CH₃ torsion in 2-methylindole: the A–E splitting

The CH₃ group of 2-methylindole (SMILES Cc1cc2ccccc2[nH]1) turns about its C–C bond. In cm⁻¹, on 2π-periodic functions,

H = −5.41 d²/dφ² + V, V = 350(1 − cos 3φ)/2 − 25(1 − cos 6φ)/2.

V was fitted to MP2/def2-TZVP energies along a relaxed scan, and F = 5.41 comes from the reduced moment of inertia; the rounded numbers define H.

H mixes the waves exp(imφ) only within a class of m modulo 3. Let E_A and E_E be the lowest levels for m ≡ 0 and m ≡ 1, and bound δ = E_E − E_A. All claims are about this model, not about experiment.

Bounds, including derived ones, are rounded outwards (lower ones down, upper ones up). Widths, ratios and the difference of two Ritz values come from the printed numbers.

With c = cos 3φ, V = 150 − 175c + 25c² ≥ 0. The positive function exp(bc) has local energy Hψ/ψ = V + 48.69(bc − b²(1 − c²)). At b = 1.05 that is 96.31928 − 123.8755c + 78.68072c², least at c = 0.787, so by Barta's inequality both levels are at least 47.56.

In plane waves the diagonal is 5.41m² + 162.5, and m is coupled to m ± 3 by −87.5 and to m ± 6 by 6.25. For E_E keep the 3 waves m = −2, 1, 4, whose diagonal entries are 184.14, 167.91, 249.06. The lowest eigenvector of this block is about (0.546, 0.763, 0.346), and gives E_E ≤ 65.8.

Since V ≥ 0 and E_E ≤ 65.8, on the omitted waves H − E_E is at least the diagonal matrix 5.41m² − 65.8, which is 69.45 at m = −5, 199.29 at m = 7, 280.44 at m = −8 and 475.2 at m = 10, and larger beyond. Eliminating them (a Schur complement) therefore takes at most Σₘ H_am H_mb/(5.41m² − 65.8) from the block, as a matrix in a and b. The corners lose 87.5²/69.45 + 6.25²/280.44 = 110.38 at m = −2 and 87.5²/199.29 + 6.25²/475.2 = 38.500 at m = 4; the off-diagonal entries beside them lose −7.87 and −2.74, and the diagonal loses 0.758 at m = 1. With 19.7 subtracted from its diagonal, the lowered block has the positive pivots 54.06, 30.17, 0.94. So E_E ≥ 19.7.

Keeping more waves of least |m| in each class gives:

waves | E_A | E_E | δ | width/final δ | time
1 | ≤ 162.5 | ≤ 168.0 | no bound | – | 2 ms
3 | [42.6, 63.3] | [19.7, 65.8] | [−44, 24] | 2600 | 7 ms
5 | [54.75, 55.08] | [54.60, 55.34] | [−0.5, 0.6] | 42 | 20 ms
7 | [54.85644, 54.85714] | [54.8816, 54.8856] | [0.0244, 0.0292] | 0.19 | 30 ms
9 | [54.8565851, 54.8565882] | [54.8825105, 54.8825120] | [0.0259223, 0.0259269] | 0.00018 | 40 ms
11 | [54.85658551, 54.85658556] | [54.88251068, 54.88251084] | [0.02592512, 0.02592533] | 8.1×10⁻⁶ | 60 ms

With 1 wave the omitted floor, 48.69 at |m| = 3, is not above the rounded upper bound 162.5, so E_A has no Schur bound. Barta's bound misses E_A by 7.3, or 280 times δ, and the Schur bound overtakes it with 5 waves. The two levels' brackets separate with 7 waves. The difference of two Ritz values is no bound: with 5 waves it is 0.26. For 2-methylindole the splitting is 777.21 to 777.23 MHz, 0.00479 of the free rotor's value 5.41 cm⁻¹.

Changing one thing at a time:

change | waves | E_A | δ | lower end/0.02592512
CD₃ (F = 2.77) | 13 | [39.438, 39.439] | [0.0003818, 0.0003819] | 0.0147
CT₃ (F = 1.89) | 17 | [32.618, 32.619] | [1.725×10⁻⁵, 1.726×10⁻⁵] | 0.000665
cos 6φ term dropped | 11 | [62.047, 62.048] | [0.0205596, 0.0205606] | 0.793
coefficient 350 lowered to 300 | 11 | [49.571, 49.572] | [0.05076, 0.05077] | 1.96
coefficient 350 raised to 400 | 11 | [59.731, 59.732] | [0.01373, 0.01374] | 0.530

Without the term in cos 6φ H is Mathieu's operator with q = 350/48.69 ≈ 7.18833. The deep-well formula 292.14·√(2/π)·q^(3/4)·exp(−4√q) gives 0.02251, which is 1.09 times the certified 0.0205596.

Gaps and ratios use the printed bounds unless stated. Intermediate decimals and uncertified values are each rounded from full precision. The final splitting is the row with 11 waves.